Sharing out the kinetic energy in H₆⁵⁺ as a piece of the face-centred cubic lattice

Nuclei 1–6, each of charge 1, are fixed at (0,0,0), (0,1,1), (1,0,1), (1,1,2), (1,2,1) and (2,2,2), in units of 1.2/√2. An electron in ℝ³, at distances r₁, …, r₆ from them, has H = −½Δ − 1/r₁ − … − 1/r₆ in atomic units. How well do fragments of fewer than 6 nuclei bound its ground energy E from below?

Bounds are rounded outwards (lower ones down, upper ones up). Gaps, and the percentages of them closed, come from the printed bounds.

The point group C₂ makes the sites within {1,6}, {2,4} and {3,5} equivalent. The distances are
site | to 1 | to 2 | to 3 | to 4 | to 5 | to 6
1 | 0 | 1.2 | 1.2 | 2.08 | 2.08 | 2.94
2 | 1.2 | 0 | 1.2 | 1.2 | 1.2 | 2.08
3 | 1.2 | 1.2 | 0 | 1.2 | 1.70 | 2.08

If H is an average of Hamiltonians with charges on fewer sites, E is at least the average of their ground energies, since H's ground state is a trial state for each of these fragments. If each fragment's weight is shared among its images under C₂, it's enough to match the total charges 2 on {1,6}, 2 on {2,4} and 2 on {3,5}. Single atoms do best with charge 6 each and the weights 1/3, 1/3 and 1/3, which gives E ≥ −18. For more sites, a search with linear programs picks weights, and charges in steps of 0.5. Beyond pairs it skips some sets of sites, favouring the most spread out. Pairs are certified in spheroidal coordinates, larger fragments by Birman–Schwinger.

With nearest-neighbour pairs:
−½Δ − 3/r₁ − 3/r₂ (sites 1.2 apart) ≥ −7.520, weight 1/3
−½Δ − 3/r₁ − 3/r₃ (sites 1.2 apart) ≥ −7.520, weight 1/3
−½Δ − 3/r₂ − 3/r₃ (sites 1.2 apart) ≥ −7.520, weight 1/3
The charges add up: (1/3)(3) + (1/3)(3) = 2 on {1,6}; (1/3)(3) + (1/3)(3) = 2 on {2,4}; (1/3)(3) + (1/3)(3) = 2 on {3,5}. So E ≥ −(1/3)(7.520) − (1/3)(7.520) − (1/3)(7.520) ≥ −7.520.

With all pairs:
−½Δ − 3/r₁ − 3/r₄ (sites 2.08 apart) ≥ −6.034, weight 2/3
−½Δ − 3/r₃ − 3/r₅ (sites 1.70 apart) ≥ −6.475, weight 1/3
The charges add up: (2/3)(3) = 2 on {1,6}; (2/3)(3) = 2 on {2,4}; (1/3)(6) = 2 on {3,5}. So E ≥ −(2/3)(6.034) − (1/3)(6.475) ≥ −6.181.

With triples:
−½Δ − 2/r₁ − 1.5/r₄ − 1.5/r₅ (sites 2.08, 2.08, 1.2 apart) ≥ −3.737, weight 7/47
−½Δ − 2.5/r₁ − 2/r₄ − 2/r₅ ≥ −5.389, weight 32/47
−½Δ − 1.5/r₂ − 1.5/r₃ − 1.5/r₄ (sites 1.2, 1.2, 1.2 apart) ≥ −4.124, weight 5/47
−½Δ − 1.5/r₂ − 2/r₃ − 2/r₅ (sites 1.2, 1.2, 1.70 apart) ≥ −5.010, weight 3/47
The charges add up: (7/47)(2) + (32/47)(2.5) = 2 on {1,6}; (7/47)(1.5) + (32/47)(2) + (5/47)(3) + (3/47)(1.5) = 2 on {2,4}; (7/47)(1.5) + (32/47)(2) + (5/47)(1.5) + (3/47)(4) = 2 on {3,5}. So E ≥ −(7/47)(3.737) − (32/47)(5.389) − (5/47)(4.124) − (3/47)(5.010) ≥ −4.985.

With quadruples:
−½Δ − 1.5/r₁ − 1/r₂ − 1.5/r₄ − 1.5/r₅ (sites 1.2, 2.08, 2.08, 1.2, 1.2, 1.2 apart) ≥ −4.428, weight 1/8
−½Δ − 1.5/r₁ − 1.5/r₂ − 1.5/r₄ − 1.5/r₆ (sites 1.2, 2.08, 2.94, 1.2, 2.08, 1.2 apart) ≥ −4.612, weight 1/4
−½Δ − 1.5/r₁ − 1/r₃ − 1.5/r₄ − 1.5/r₅ (sites 1.2, 2.08, 2.08, 1.2, 1.70, 1.2 apart) ≥ −4.260, weight 3/8
−½Δ − 2/r₁ − 1.5/r₃ − 1.5/r₄ − 2/r₅ ≥ −5.752, weight 1/4
The charges add up: (1/8)(1.5) + (1/4)(3) + (3/8)(1.5) + (1/4)(2) = 2 on {1,6}; (1/8)(2.5) + (1/4)(3) + (3/8)(1.5) + (1/4)(1.5) = 2 on {2,4}; (1/8)(1.5) + (3/8)(2.5) + (1/4)(3.5) = 2 on {3,5}. So E ≥ −(1/8)(4.428) − (1/4)(4.612) − (3/8)(4.260) − (1/4)(5.752) ≥ −4.742.

All 6 nuclei together, with 10 Sturmian shells each, give −4.5259 ≤ E ≤ −4.5202 in 1.9 s. Gaps are measured from −4.5202.
fragments | site sets tried | lower | gap/(−E) | previous gap closed | added time
atoms | 3 | −18 | 298% | – | –
nearest-neighbour pairs | 4 | −7.520 | 66% | 78% | 0.1 s
all pairs | 8 | −6.181 | 37% | 45% | 0.3 s
triples | 7 | −4.985 | 10% | 72% | 16 s
quadruples | 8 | −4.742 | 4.9% | 52% | 19 s

By weight, the chosen pairs are 1.95 apart, against 1.58 over all 15 pairs. Searching again without one pair and its equivalents takes −6.181 to −6.530 for {3,5} and −6.510 for {1,4}. The pair bound lets each fragment choose its own state, with these uncertified moments:
state | ⟨−½Δ⟩ | ⟨1/r⟩ at 1,6 | ⟨1/r⟩ at 2,4 | ⟨1/r⟩ at 3,5
{1,4}, charges 3, 3 | 4.17 | 1.70 | 1.70 | –
{3,5}, charges 3, 3 | 3.99 | – | – | 1.74
all 6 | 1.2 | 0.701 | 1.16 | 1.01
On average they pay 4.11 of kinetic energy for 10.3 of attraction, where the real state pays 1.2 for 5.7.

The nuclei repel by at least 10.35, so the −7.520 from nearest-neighbour pairs, unlike the atoms' bound, puts this geometry above −0.5, the energy of hydrogen and 5 distant bare nuclei.